Magnetization steps of spins 3/2 on a gyroelongated hexagonal pyramid

All 13 sites have spin s = 3/2. H = Σ J Sᵢ·Sⱼ over 30 bonds:
J = 1 on the path 1–2–…–12, 1–6, 1–7, 1–8, 1–13, 2–8, 2–9, 2–13, 3–9, 3–10, 3–13, 4–10, 4–11, 4–13, 5–11, 5–12, 5–13, 6–12, 6–13, 7–12
Bound the lowest energy E(S) of each total spin. With M the total Sᶻ, which M are provably the ground state's in H − hM?

Bounds on E(S) are rounded outwards (lower ones down, upper ones up), and the largest ε is rounded up. Gaps, steps and percentages come from the printed numbers.

The polarized state has E(39/2) = 30×2.25 = 67.5. A magnon Σ uᵢS⁻ᵢ lowers this by ε if εuᵢ = Σⱼ J sⱼ(uᵢ − uⱼ). Here Σⱼ J sⱼ is 7.5 on {1…6}, 6 on {7…12} and 9 on {13}, which leads to ε(ε − 9)(ε − 21/2)(ε² − (21/2)ε + 81/4)²(ε² − (33/2)ε + 117/2)(ε² − (33/2)ε + 261/4)² = 0. The largest ε is the top root of ε² − (33/2)ε + 117/2, just under 11.3424. With each spin split into 2s spins 1/2, magnons are bosons whose hard cores and SᶻSᶻ repulsion (J > 0) only raise the energy, so E(39/2 − k) ≥ 67.5 − 11.3424k, and ε is the saturation field.

For S = 35/2, split H − 10.2M into solvable pieces, whose minima add up to a lower bound. S(A) sums the spins on the sites A, and a ⊗ b → c gives the sizes of two spins and of their sum. M′ is a piece's own M:
  0.25 S₇·S(8,12) − 1.15M′ is least at 3/2 ⊗ 3 → 9/2: 0.25×4.5 − 1.15×(9/2) = −4.05; likewise S₈·S(7,9), S₉·S(8,10), S₁₀·S(9,11), S₁₁·S(10,12) and S₁₂·S(7,11)
  0.25 S(1,2,8)² − 2.25M′ is least at spin 7/2: 0.25×15.75 − 2.25×(7/2) = −3.9375; likewise S(1,6,7)², S(2,3,9)², S(3,4,10)², S(4,5,11)² and S(5,6,12)²
  0.25 S(1,2,13)² − 1.7M′ is least at spin 5/2: 0.25×8.75 − 1.7×(5/2) = −2.0625; likewise S(1,6,13)², S(2,3,13)², S(3,4,13)², S(4,5,13)² and S(5,6,13)²
  0.25 S(1,7,8)² − 2.25M′ is least at spin 7/2: 0.25×15.75 − 2.25×(7/2) = −3.9375; likewise S(2,8,9)², S(3,9,10)², S(4,10,11)², S(5,11,12)² and S(6,7,12)²
Bonds in several pieces get their full J: 2×0.5 = 1 on 1–2, 1–7, 1–13; 0.5 + 2×0.25 = 1 on 7–8 (and bonds equivalent by symmetry). The pieces' fields total 3×2.25 + 2×1.7 = 10.15 on 1…6; 3×2.25 + 3×1.15 = 10.2 on 7…12; 6×1.7 = 10.2 on 13. The field missing on single spins costs at most 6×0.05×(3/2) = 0.45. Subtract the squares' s(s+1) terms, 50.625. The sum is −6×4.05 − 6×3.9375 − 6×2.0625 − 6×3.9375 − 0.45 − 50.625 = −135, so at M = S, E(S) ≥ −135 + 10.2S.

A moment bound minimizes ⟨H⟩ requiring only ⟨O†O⟩ ≥ 0 for spin polynomials O of a given degree, and that S² acts as S(S+1) in the moments used. From degree 2 it also uses two facts about a sector's lowest state: ⟨[H, Sᵢ·Sⱼ×Sₖ]⟩ = 0, and ⟨[O, [H, O]]⟩ ≥ 0 for O = Σ c Sᵢ·Sⱼ. At S = 35/2 the sizes are 11 (<0.1 s) and 308 (0.6 s) moments. Certified bounds on E(S), with the pieces retuned for each S:
S | multiplets | magnons ≥ | pieces ≥ | degree 1 ≥ | degree 2 ≥ | trial ≤
37/2 | 12 | 56.15 | 54.67 | 41.43 | 56.08 | 56.16
35/2 | 78 | 44.81 | 43.62 | 32.18 | 45.83 | 46.04
33/2 | 364 | 33.47 | 33.37 | 23.43 | 36.46 | 37.23
31/2 | 1352 | 22.13 | 23.25 | 15.18 | 27.67 | 28.55
29/2 | 4212 | 10.78 | 13.68 | 7.43 | 19.41 | 20.28
27/2 | 11,362 | −0.56 | 5.10 | 0.18 | 11.68 | 12.66
25/2 | 27,092 | −11.90 | −3.00 | −6.57 | 4.49 | 5.59
23/2 | 57,915 | −23.24 | −10.88 | −12.82 | −2.18 | −0.86
21/2 | 112,112 | −34.59 | −18.38 | −18.57 | −8.33 | −6.80
19/2 | 197,912 | −45.93 | −24.90 | −23.82 | −13.94 | −12.27
17/2 | 320,112 | −57.27 | −30.60 | −28.57 | −19.02 | −17.25
15/2 | 475,696 | −68.61 | −36.30 | −32.82 | −23.56 | −21.53
13/2 | 649,936 | −79.96 | −42.00 | −36.57 | −27.56 | −25.60
11/2 | 815,112 | −91.30 | −46.50 | −39.82 | −31.02 | −29.11
9/2 | 933,712 | −102.64 | −49.83 | −42.57 | −33.94 | −31.96
7/2 | 966,602 | −113.98 | −52.65 | −44.82 | −36.31 | −34.31
5/2 | 884,520 | −125.33 | −55.35 | −46.57 | −38.15 | −36.24
3/2 | 679,172 | −136.67 | −56.25 | −47.82 | −39.43 | −37.63
1/2 | 369,512 | −148.01 | −56.25 | −48.57 | −40.17 | −38.49

Relative to the spectrum's width, about 67.5 + 38.49 = 105.99, the worst gaps to the trial energies are 103% for magnons (at S = 1/2), 18% for pieces (at S = 5/2), 14% for degree 1 (at S = 37/2) and 1.9% for degree 2 (at S = 15/2).

M = S is lowest wherever its trial energy − hS is below the lower bound − hS′ of every other spin S′. That proves these steps below saturation:
  M = 35/2 between h = 46.04 − 36.46 = 9.58 and 56.15 − 46.04 = 10.11
  M = 37/2 between h = 56.16 − 45.83 = 10.33 and 67.5 − 56.16 = 11.34
The widest of these, at 37/39 of the full M, spans 8.9% of the saturation field. The table leaves M = 1/2, 3/2, 5/2, 7/2, 9/2, 11/2, 13/2, 15/2, 17/2, 19/2, 21/2, 23/2, 25/2, 27/2, 29/2, 31/2 and 33/2 undecided.